The fourth S level of three bosons on a centre of charge 10, by projecting the repulsion

Three identical spinless bosons of unit mass and charge −1 move around a fixed charge Z = 10. In the continuum and in atomic units, H = Σᵢ(pᵢ²/2 − 10/rᵢ) + Σᵢ<ⱼ 1/rᵢⱼ. The sector S has L = 0 and even parity, with multiplets at E₁ ≤ E₂ ≤ …. Enclose E₄.

Bounds and ranges are rounded outwards (lower ends down, upper ends up), with the blocks' levels rounded down. The shares kept and each step's gap come from the printed numbers.

Without repulsion the orbitals lie at −50/n², and S begins with 1s³ at −150; 1s²2s at −112.5; 1s²3s at −105.556; 1s²4s at −103.125; 1s²5s at −102. So E₄ ≥ −103.125. As Z → ∞ the fourth level becomes 1s²4s. The hydrogenic Slater integrals of 1s²4s, in units of Z, are F⁰ = 5/8 for 1s²; F⁰ = 22513/390625, G⁰ = 22848/9765625 for 1s4s.

For a projector P on pair functions, Cauchy–Schwarz gives 1/r₁₂ ≥ P(P r₁₂ P)⁻¹P (Bazley). With a single function this replaces ⟨1/r₁₂⟩ by 1/⟨r₁₂⟩. At Z = 10 the three pairs of 1s²4s S are:
pair | number | ⟨1/r₁₂⟩ | ⟨r₁₂⟩ | share kept
1s² S | 1 | F⁰ = 6.250 | 0.2188 | 73%
1s4s S | 2 | F⁰ + G⁰ = 0.5997 | 2.405 | 69%
Summed over pairs, that keeps 5.40 of a repulsion of 7.45.

Let P cover all pairs from 1s–4s, so that a boson outside this set feels no repulsion. Lower all omitted orbitals of each l to the first of them, written for instance ≥5s (Fox). This comparison Hamiltonian splits into blocks. The inner block, with all three in the set, has 20 states, starting at −135.769, −104.215, −99.155 and −97.428. The others have infinitely degenerate levels. Here are the lowest few, one for each symmetry of the core, which is named by its largest component:
1s² S + ≥5s: −95.245 − 50/25 ≥ −97.245
1s + ≥2p, ≥2p: −50.000 − 50/4 − 50/4 ≥ −75.000
No such block undercuts −97.428, so E₄ ≥ −97.428.

Next we add hydrogenic shells or compact orbitals r^(l+j) exp(−20r), j = 0, 1, …, whose one-boson levels are also replaced by lower bounds. Compact (1,1) means one s and one p in all. At each step E₄ lies above the lesser of the two block columns, and below full CI in the same orbitals, all verified in interval arithmetic. Gaps are relative to 7.190, the best CI energy's rise above −103.125, and times leave out the integrals and the other moves.
step | added | states | inner block's fourth level | lowest other block | CI | gap | seconds | other moves tried, and their gaps
1 | 1s–4s | 20 | −97.428 | S + ≥5s at −97.245 | −95.211 | 31% | 0.03 | –
2 | compact (1,1) | 40 | −96.500 | S + ≥5s at −96.323 | −95.309 | 17% | 0.01 | 5s: 23%
3 | 5s | 62 | −96.476 | S + ≥6s at −95.710 | −95.808 | 9.3% | 0.01 | compact (2,2,1): 12%
4 | compact (2,2,1) | 116 | −96.246 | S + ≥6s at −95.498 | −95.861 | 5.4% | 0.02 | 6s: 8.9%
5 | compact (3,3,2,1) | 224 | −96.162 | S + ≥6s at −95.434 | −95.883 | 3.9% | 0.04 | 6s: 4.9%; 2p: 5.3%
6 | compact (5,4,3,2) | 483 | −96.101 | S + ≥6s at −95.404 | −95.906 | 2.7% | 0.06 | 6s: 3.5%; 2p: 3.9%
7 | compact (7,6,5,4,3) | 1485 | −96.048 | S + ≥6s at −95.371 | −95.920 | 1.8% | 0.1 | 6s: 2.4%; 2p: 2.7%
8 | 6s | 1628 | −96.040 | S + ≥7s at −95.003 | −95.930 | 1.5% | 0.1 | 2p: 1.8%
9 | 7s | 1785 | −96.037 | S + ≥8s at −94.764 | −95.933 | 1.4% | 0.1 | 2p: 1.5%
10 | 8s | 1957 | −96.035 | S + ≥9s at −94.600 | −95.935 | 1.4% | 0.2 | 2p: 1.4%
Thus −96.035 ≤ E₄ ≤ −95.935, from step 10.

These diagnostics are uncertified, and use unrounded values. The last CI state's repulsion of 6.91 comes mainly from the pair symmetries below. The fourth column is the share that the projection misses in each step's own CI state. The last is how far the fourth inner level, whichever state that then is, falls if this symmetry's repulsion is dropped.
symmetry | pairs | repulsion | missed at steps 1–10 | fall
S | 3.00 | 6.91 | 28%, 9.6%, 6.0%, 3.1%, 2.2%, 1.7%, 1.2%, 1.1%, 1.1%, 1.1% | 7.09
In all 0.079 is missed, 99.996% of it in S pairs, against a last gap of 0.100. Traces aside, the CI state (in brackets, the inner block's) has 3.000 (3.000) s bosons, and in unscreened orbitals it includes 70% (73%) 1s²4s, 22% (18%) 1s²5s, 5.2% (4.9%) 1s²3s and 1.3% (1.0%) 1s²6s.

The S continuum starts at the lowest S level of two bosons, which a separate calculation puts in [−93.91, −93.90]. So E₄ is bound by 2.02 to 2.14. Step 10's other eigenvalues put E₁ in [−132.261, −132.051], E₂ in [−102.312, −102.204] and E₃ in [−97.645, −97.545]. With the inner block's next level in place of its fourth, the lower bound on E₅ first clears −95.935 at step 3, with −95.710, and reaches −95.296 at step 10, which proves E₅ − E₄ ≥ 0.639.

Beyond first order, Δ = E₄ + (33/32)Z² − 0.74495Z lies in [−0.360, −0.259]. Projection and CI at other charges give:
Z = 6 (1s–6s + 25 compact): E₄ in [−32.970, −32.921], Δ in [−0.315, −0.265]
Z = 18 (1s–8s + 25 compact): E₄ in [−321.164, −320.967], Δ in [−0.449, −0.251]